Casimir bounds for a Heisenberg magnet in a field on a graph of seven sites and nine bonds

Site i has spin sᵢ and spin vector Sᵢ (ħ = 1). Enclose the lowest eigenvalue E₀ of
  H = S₁·S₂ + 2S₁·S₃ + 2S₂·S₃ + 2S₃·S₄ + 2S₃·S₅ + 2S₄·S₆ + 2S₄·S₇ + 2S₅·S₆ + 2S₅·S₇ − 6Σᵢ Sᵢᶻ, with all spins 3/2

Bounds are rounded outwards (lower ones down, upper ones up). Percentages come from the rounded numbers as printed.

Giving each term its own lowest eigenvalue, E₀ ≥ −507/4. Larger blocks can do better, and the addition of angular momenta solves some of them.

If the spins of two groups of sites add up to p ≥ q, the scalar product of their spin vectors is at least −q(p + 1). Two groups of sites whose spins add up to p and q have, at total spin S, a scalar product of at least [S(S+1) − p(p+1) − q(q+1)]/2. When a block's field μ equals one of its allowed values of S, S(S+1)/2 − μS is least there. Allowing single bonds to take shares of the field, write H as the sum of the left sides in
  S₁·S₂ − 3(S₁ + S₂)ᶻ ≥ (12 − 2·(15/4))/2 − 9 = −27/4
  S₁·S₃ − (S₁ + S₃)ᶻ ≥ (2 − 2·(15/4))/2 − 1 = −15/4
  S₁·S₃ − 2(S₁ + S₃)ᶻ ≥ (6 − 2·(15/4))/2 − 4 = −19/4
  S₂·S₃ − (S₂ + S₃)ᶻ ≥ −15/4
  S₂·S₃ − 2(S₂ + S₃)ᶻ ≥ −19/4
  2S₃·S₄ ≥ −2·(3/2)·(5/2) = −15/2
  2S₃·S₅ ≥ −15/2
  2[S₄·S₆ − 2(S₄ + S₆)ᶻ] ≥ 2[(6 − 2·(15/4))/2 − 4] = −19/2
  2[S₄·S₇ − (S₄ + S₇)ᶻ] ≥ 2[(2 − 2·(15/4))/2 − 1] = −15/2
  2[S₅·S₆ − (S₅ + S₆)ᶻ] ≥ −15/2
  2[S₅·S₇ − 2(S₅ + S₇)ᶻ] ≥ −19/2
The shared terms add up: −1·3 − 1 − 1·2 = −6 for S₁ᶻ, S₂ᶻ; 1 + 1 = 2 for S₁·S₃, S₂·S₃; −1 − 1·2 − 1 − 1·2 = −6 for S₃ᶻ; −2·2 − 2 = −6 for S₄ᶻ, S₆ᶻ; −2 − 2·2 = −6 for S₇ᶻ, S₅ᶻ. So E₀ ≥ −291/4 = −72.75.

Allowing stars (a site with some of its neighbours), write H as the sum of the left sides in
  S₁·S₂ − 2(S₁ + S₂)ᶻ ≥ −19/4
  S₁·S₃ − 2(S₁ + S₃)ᶻ ≥ −19/4
  S₂·S₃ − 2(S₂ + S₃)ᶻ ≥ −19/4
  (3/2)[S₄·S₆ − 2(S₄ + S₆)ᶻ] ≥ (3/2)[(6 − 2·(15/4))/2 − 4] = −57/8
  (3/2)[S₄·S₇ − 2(S₄ + S₇)ᶻ] ≥ −57/8
  (3/2)[S₅·S₆ − 2(S₅ + S₆)ᶻ] ≥ −57/8
  (3/2)[S₅·S₇ − 2(S₅ + S₇)ᶻ] ≥ −57/8
  (4/5)[S₃·(S₁ + S₂) − (5/2)(S₁ + S₂ + S₃)ᶻ] ≥ (4/5)[(35/4 − 15/4 − 12)/2 − 25/4] = −39/5
  (13/10)S₃·(S₄ + S₅) ≥ −(13/10)·(3/2)·4 = −39/5
  (1/5)S₃·(S₁ + S₂ + S₄ + S₅) ≥ −(1/5)·(3/2)·7 = −21/10
  (1/2)S₄·(S₃ + S₆ + S₇) ≥ −(1/2)·(3/2)·(11/2) = −33/8
  (1/2)S₅·(S₃ + S₆ + S₇) ≥ −33/8
Here −1·2 − 1·2 − (4/5)·(5/2) = −6 for S₁ᶻ, S₂ᶻ, S₃ᶻ; 1 + 4/5 + 1/5 = 2 for S₁·S₃, S₂·S₃; 3/2 + 1/2 = 2 for S₄·S₆, S₄·S₇, S₅·S₆, S₅·S₇; −(3/2)·2 − (3/2)·2 = −6 for S₄ᶻ, S₆ᶻ, S₇ᶻ, S₅ᶻ; 13/10 + 1/5 + 1/2 = 2 for S₃·S₄, S₃·S₅. So E₀ ≥ −687/10 = −68.7.

Over all pairs of a group with total spin S, Σ Sᵢ·Sⱼ = [S(S+1) − Σ sᵢ(sᵢ+1)]/2. Allowing fully connected groups, write H as the sum of the left sides in
  (3/2)[S₄·S₆ − 2(S₄ + S₆)ᶻ] ≥ −57/8
  (3/2)[S₄·S₇ − 2(S₄ + S₇)ᶻ] ≥ −57/8
  (3/2)[S₅·S₆ − 2(S₅ + S₆)ᶻ] ≥ −57/8
  (3/2)[S₅·S₇ − 2(S₅ + S₇)ᶻ] ≥ −57/8
  S₃·(S₁ + S₂) − (5/2)(S₁ + S₂ + S₃)ᶻ ≥ (35/4 − 15/4 − 12)/2 − 25/4 = −39/4
  (3/2)S₃·(S₄ + S₅) ≥ −(3/2)·(3/2)·4 = −9
  (1/2)S₄·(S₃ + S₆ + S₇) ≥ −33/8
  (1/2)S₅·(S₃ + S₆ + S₇) ≥ −33/8
  S₁·S₂ + S₁·S₃ + S₂·S₃ − (7/2)(S₁ + S₂ + S₃)ᶻ ≥ (63/4 − 3·(15/4))/2 − 49/4 = −10
Here 3/2 + 1/2 = 2 for S₄·S₆, S₄·S₇, S₅·S₆, S₅·S₇, S₃·S₄, S₃·S₅; −(3/2)·2 − (3/2)·2 = −6 for S₄ᶻ, S₆ᶻ, S₇ᶻ, S₅ᶻ; 1 + 1 = 2 for S₁·S₃, S₂·S₃; −1·(5/2) − 1·(7/2) = −6 for S₃ᶻ, S₁ᶻ, S₂ᶻ. So E₀ ≥ −131/2 = −65.5.

Allowing bipartite blocks (two groups with every bond between them), write H as the sum of the left sides in
  S₃·(S₁ + S₂) − (5/2)(S₁ + S₂ + S₃)ᶻ ≥ −39/4
  2S₃·(S₄ + S₅) ≥ −2·(3/2)·4 = −12
  S₁·S₂ + S₁·S₃ + S₂·S₃ − (7/2)(S₁ + S₂ + S₃)ᶻ ≥ −10
  2[(S₄ + S₅)·(S₆ + S₇) − 3(S₄ + S₅ + S₆ + S₇)ᶻ] ≥ 2[(12 − 2·12)/2 − 9] = −30
Here 1 + 1 = 2 for S₁·S₃, S₂·S₃; −1·(5/2) − 1·(7/2) = −6 for S₃ᶻ, S₁ᶻ, S₂ᶻ; −2·3 = −6 for S₄ᶻ, S₅ᶻ, S₆ᶻ, S₇ᶻ. So E₀ ≥ −247/4 = −61.75.

For an upper bound, take the state with
  S₂ + S₄ + S₅ (spin 9/2) and S₃ + S₆ + S₇ (spin 9/2) coupled to spin 3 up, with scalar product −75/4 and ⟨S₂ᶻ⟩ = ⟨S₃ᶻ⟩ = ⟨S₄ᶻ⟩ = ⟨S₅ᶻ⟩ = ⟨S₆ᶻ⟩ = ⟨S₇ᶻ⟩ = 1/2
  S₁ᶻ = 3/2
In a group of sites at its largest spin p, Sᵢ acts as sᵢ/p times the group's spin, and an inner bond gives sᵢsⱼ. The moments follow from a rule: if spins p and q are coupled to total spin S with Sᶻ = S, the first has the mean z component [S(S+1) + p(p+1) − q(q+1)]/(2S + 2). A bond between separate factors of the state gives ⟨Sᵢᶻ⟩⟨Sⱼᶻ⟩. This gives ⟨H⟩ = (3/2)·(1/2) + 2·(3/2)·(1/2) + 2·(−25/12) + 2·(−25/12) + 2·(−25/12) + 2·(−25/12) + 2·(−25/12) + 2·(−25/12) + 2·(−25/12) − 6·(9/2) = −647/12 ≤ −53.9166.

Hence −61.75 ≤ E₀ ≤ −53.9166, a gap of 15% of the trial energy's depth below the spectrum's mean (at 0).